Dicke model of 2 + 10 qubits with a diamagnetic term

Qubits with Pauli matrices X, Y, Z form groups of N = 2 and 10, and Σₛ sums over group s. They couple to an untruncated mode through q = a + a† and yₛ = ΣₛXᵢ/√Nₛ. In units of a's quantum,
H = a†a + 0.25Σ₁Zᵢ + 0.5Σ₂Zᵢ + 0.1q² + 0.2qy₁ + 0.25qy₂.
Enclose the ground energy E over all spin sectors, and ⟨q²⟩.

Bounds and percentage ranges are rounded outwards (lower ends down, upper ends up), and product states' energies are rounded up. Gaps and percentage errors come from the printed numbers.

With |A|² = A†A, a†a = |a − a†|²/4 + q²/4 − 1/2, so the commuting coordinates x = (q, y₁, y₂) have the potential xᵀKx/4, with K = [1.4, 0.4, 0.5; 0.4, 0, 0; 0.5, 0, 0]. The qubits' splittings are Δ = 0.5, 1. If each group were an oscillator (Holstein–Primakoff), the squared frequencies would be the eigenvalues of diag(1, 0.5, 1)(K + diag(0, 0.5, 1)), so z³ − 2.65z² + 1.67z − 0.2075 = 0 and z ≈ 0.165, 0.710, 1.78. The unrounded roots estimate E as (Σ√z − 2.5)/2 − 5.5 ≈ −5.45959. A product state with ⟨X⟩ = 0, 0, and each mode in its best Gaussian state, gives E ≤ −5.40839. Ritz's method on 1023 permutation-symmetric states about it gives E ≤ −5.45818, a gain of C ≈ 0.0498.

From below, subtract |A|²/4 for one operator A on each mode and each qubit, as if the ground state were a Gaussian in x.
For a: A = (a − a†) + 1.146q + 0.253y₁ + 0.239y₂. Its commutator leaves (1.146 − 1)/2 = 0.073.
For a qubit of group 1: A = −icY + 0.737(X − y₁/√2) + (0.174q + 0.69y₁ − 0.029y₂)/√2. Its own X has the weight 0.737 + (0.69 − 0.737)/2 = 0.7135, so c = 0.5/0.7135 ≈ 0.70077 makes the commutator supply 0.25Z. In the sum over the group, Σ(X − y/√N)² = N − y² and its cross terms cancel, so the group costs 2(c² + 0.737²)/4 ≤ 0.51713.
For a qubit of group 2: A = −icY + 1.005(X − y₂/√10) + (0.237q − 0.042y₁ + 0.975y₂)/√10. Its own X has the weight 1.005 + (0.975 − 1.005)/10 = 1.002, so c = 1/1.002 ≈ 0.998004, and the cost is 10(c² + 1.005²)/4 ≤ 5.0151.
Let W's rows be the linear forms in x that end each A. What is left of K is
K + diag(0, 0.737², 1.005²) − WᵀW = [0.000239, −0.000044, 0.000077; −0.000044, 0.001296, 0.000493; 0.000077, 0.000493, 0.001438].
That is positive semidefinite, with the nonzero pivots 2.4e-4, 0.0013, 0.0012, so E ≥ 0.073 − 0.51713 − 5.0151 = −5.45923.

With more digits, and with parts of W left out:
restriction | lower bound | gap/C | time
no x in the mode's A (adiabatic) | −6.001 | 11 | 10 ms
W diagonal | −5.899 | 8.9 | 10 ms
no q in the qubits' A | −5.489 | 0.62 | 10 ms
no y in the mode's A | −5.538 | 1.6 | 10 ms
no restriction | −5.45840 | 0.0044 | 10 ms
The oscillator estimate is too low by 2.3% to 2.9% of C.

Re-optimized squares give H + 0.01q² ≥ −5.44869 and H − 0.01q² ≥ −5.46832. Subtracting E ≤ −5.45818 and dividing shows 0.949 ≤ ⟨q²⟩ ≤ 1.014 in the ground state, where a's vacuum has 1.

With one thing changed, and C taken afresh in each row:
change | product state's ⟨X⟩ | its energy | oscillator estimate | E | gap/C
mode–qubit couplings × 0.25 | 0, 0 | −5.4083920 | −5.4111808 | [−5.4111785, −5.4111777] | 2.9e-4
× 0.5 | 0, 0 | −5.4083920 | −5.4198172 | [−5.4197707, −5.4197631] | 6.7e-4
× 0.75 | 0, 0 | −5.408392 | −5.435238 | [−5.434956, −5.434908] | 0.0018
× 1.5 | 0, 0 | −5.4083 | −5.5750 | [−5.5489, −5.5452] | 0.027
× 2 | 0.906, 0.513 | −5.663 | unstable | [−5.864, −5.805] | 0.42
each N × 4 | 0, 0 | −21.908392 | −21.959593 | [−21.959271, −21.959202] | 0.0014
each N × 20 | 0, 0 | −109.908392 | −109.959593 | [−109.959529, −109.959511] | 3.5e-4